The ground-state spin of Ni₁₇ as a polyhedron of 6 triangles and 12 quadrilaterals

All 17 sites are Ni²⁺ (s = 1). H = Σ J Sᵢ·Sⱼ over 33 bonds (model values, cm⁻¹):
J = 10 on the path 1–2–…–17, 1–4, 1–7, 2–6, 3–5, 4–7, 4–10, 5–7, 5–9, 8–10, 8–17, 9–13, 11–13, 11–16, 11–17, 12–15, 13–17, 14–17
Without diagonalizing, which total spin from 0 to 17 has the least energy E(S)? M is the total Sᶻ.

Bounds are rounded outwards (lower ones down, upper ones up). Differences and the percentage come from the printed bounds.

Lieb–Mattis fails on the loop 1–4–7–1, with its 3 antiferromagnetic bonds. A best collinear state turns 2, 4, 5, 8, 11, 13, 15 down and frustrates 1–7, 4–5, 6–7, 9–10, 11–13, 14–17, 16–17, for an energy −330 + 2×70 = −190 and |M| = 3. A matrix-product state certifies E(1) ≤ −282.15. Any sector with a lower bound above that is out.

Split H − 30M into solvable pieces, whose minima add up to a lower bound. S(A) sums the spins on the sites A, and a ⊗ b → c gives the sizes of two spins and of their sum. M′ is a piece's own M:
  10 S₄·S₁₀ − 10M′ is least at 1 ⊗ 1 → 0: 10×(−2) − 10×0 = −20; likewise S₅·S₉, S₇·S₈, S₈·S₁₇, S₉·S₁₃ and S₁₀·S₁₁
  5 S₂·S(1,3) − 10M′ is least at 1 ⊗ 2 → 1: 5×(−3) − 10×1 = −25; likewise S₂·S(1,6), S₂·S(3,6), S₁₅·S(12,14), S₁₅·S(12,16) and S₁₅·S(14,16)
  5 S(1,4,7)² − 10M′ is least at spin 0: 5×0 − 10×0 = 0; likewise S(3,4,5)², S(5,6,7)², S(11,12,13)², S(11,16,17)² and S(13,14,17)²
  5 S(8,9,10)² − 10M′ is least at spin 0: 5×0 − 10×0 = 0
Bonds in several pieces get their full J: 2×5 = 10 on 1–2 (and bonds equivalent by symmetry). The pieces' fields total 3×10 = 30 on every site. Subtract the squares' s(s+1) terms, 210. The sum is −6×20 − 6×25 − 210 = −480, so at M = S, E(S) ≥ −480 + 30S. That reaches −282.15 at S ≈ 6.60, and excludes S ≥ 7.

A moment bound minimizes ⟨H⟩ requiring only ⟨O†O⟩ ≥ 0 for spin polynomials O of a given degree (at degree 3, scalars and vectors on connected sites), and that S² acts as S(S+1) in the moments used. Optimality adds two facts about a sector's lowest state: ⟨[H, Sᵢ·Sⱼ×Sₖ]⟩ = 0, and ⟨[O, [H, O]]⟩ ≥ 0 for O = Σ c Sᵢ·Sⱼ. Certified bounds on E(S) (costs are for S = 1), with a dash where one wasn't run:
S | multiplets | degree 1 (21 moments, <0.1 s) ≥ | degree 2 (934, 2 s) ≥ | + optimality (934, 3 s) ≥ | + degree 3 (4788, 50 s) ≥ | trial ≤
0 | 625,992 | −413.62 | −295.63 | −293.00 | −285.32 | −280.16
1 | 1,730,787 | −417.03 | −296.15 | −293.78 | −286.29 | −282.15
2 | 2,448,816 | −416.81 | −291.68 | −289.47 | −282.57 | −276.45
3 | 2,677,704 | −409.96 | −281.38 | – | – | –
4 | 2,469,624 | −396.65 | −265.86 | – | – | –
5 | 1,983,696 | −378.53 | −245.58 | – | – | –
6 | 1,406,886 | −356.78 | −220.99 | – | – | –
The spins not listed are already excluded.

Degree 1 removes none; degree 2 removes S = 3 to 6; optimality removes none; degree 3 removes none. E(1) is enclosed to 4.14 cm⁻¹ (1.5% of 282.15). The bounds don't decide among S = 0, 1 and 2. The trial energy for S = 0 is 1.99 cm⁻¹ above that for 1, and E(0) is enclosed to 5.16. The collinear 3 is ruled out.

Uncertified mean ⟨Sᶻᵢ⟩ at M = S = 1 in the last relaxation (trial state in brackets): 0.45 (0.44) on {1,3,6,12,14,16}, −0.39 (−0.38) on {2,15}, −0.21 (−0.21) on {4,5,7,11,13,17}, 0.12 (0.13) on {8,9,10}. Over all sites they add up to M, apart from rounding.